Certified correlations of the spin-1 Heisenberg chain with pendant triangles

Each cell n ∈ ℤ has spins aₙ, bₙ and cₙ of length 1 (ħ = 1), and

H = Σₙ [aₙ·aₙ₊₁ − 0.5 (aₙ·bₙ + aₙ·cₙ) + 2 bₙ·cₙ].

Bound the mean of O = (aₙ·bₙ)², averaged over n, in every ground state, and then other correlations.

Bounds are rounded outwards (lower ones down, upper ones up). Widths come from the printed bounds.

The spectrum of O runs from 1 to 4. A matrix-product state of bond dimension χ = 48 has energy at most U = −5.4014 per cell. A ground state of H is a trial state for H + tΣₙO, so if that operator's energy is at least L(t), then t⟨O⟩ ≥ L(t) − U.

For t = −1, that operator is the sum of the translates of

K = a₁·a₂ − 0.5 a₁·b₁ − 0.5 a₁·c₁ + 2 b₁·c₁ − (a₁·b₁)².

For total spin 0, with a₁ + b₁ of length 0, 1 or 2, the matrix is [[−3, 7√3/3, 0], [7√3/3, −7/4, 7√15/12], [0, 7√15/12, −21/4]]. The lowest sectors of K begin at −7.5533 for total spin 0, −6.660 for 1 and −5.034 for 2. The lowest is a root of 4λ³ + 40λ² + 35λ − 294. So ⟨O⟩ ≤ (−7.554 + 5.4014)/(−1) ≤ 2.153.

Averaged over translations, any state's density matrix on the consecutive sites a₁, b₁, c₁, a₂, b₂, c₂, a₃ (written a₁…a₃) has equal marginals on its first and last four spins. Minimizing the energy over all such matrices, at round values of t picked with hindsight from the optimization below, gives:

t | L(t) | ⟨O⟩
−1 | −7.047 | ≤ 1.646
−0.5 | −6.211 | ≤ 1.620
−0.2 | −5.7730 | ≤ 1.858
0.5 | −4.865 | ≥ 1.072
1 | −4.273 | ≥ 1.128
2 | −3.160 | ≥ 1.120

With t optimized for each side, and shown rounded, the interval closes as follows. Each row rests on separate certificates, which are not printed. Widths are fractions of the operator's spectral range.

best cluster tried of each length, by L(0) | L(0) | best t (lower, upper) | ⟨O⟩ | width | time
a₁…a₂ | −6.00001 | 29, −1.292 | 1 to 2.114 (valid, but perhaps not optimal) | 37% | 0.5 s
a₁…b₂ | −6.00001 | 13.1, −1.446 | 1.007 to 2.017 | 34% | 0.09 s
a₁…c₂ | −6.00001 | 13.1, −1.447 | 1.007 to 2.017 | 34% | 0.2 s
a₁…a₃ | −5.50001 | 1.22, −0.65 | 1.131 to 1.607 | 16% | 1 s

Without any U, a₁…a₃ allows 1 to 4; with U = −3.062 (χ = 1), 1 to 3.104; with U = −4.283 (χ = 2), 1 to 2.512; with U = −5.071 (χ = 4), 1.012 to 1.967; with U = −5.359 (χ = 8), 1.101 to 1.667.

The same method bounds other means. The last two columns, from the density matrix that gives L(0) and from the trial state, are uncertified.

operator | spectral range | proved on a₁…a₃ | width | at L(0) | trial state
aₙ·aₙ₊₁ | 3 | −1.501 to −1.401 | 3.3% | −1.500 | −1.401
aₙ·bₙ | 3 | −0.401 to 0.374 | 26% | 0.000 | 0.000
bₙ·cₙ | 3 | −2 to −1.938 | 2.1% | −2.000 | −2.000
(aₙ·bₙ)² | 3 | 1.131 to 1.607 | 16% | 1.333 | 1.333
(bₙ·cₙ)² | 3 | 3.815 to 4 | 6.2% | 4.000 | 4.000

These averages over n have consequences. The spins aₙ and aₙ₊₁ are entangled for at least some n, as −1.401 < −1, the limit for separable states. The spins bₙ and cₙ are entangled for at least some n, as −1.938 < −1. The sign of ⟨aₙ·bₙ⟩ stays open.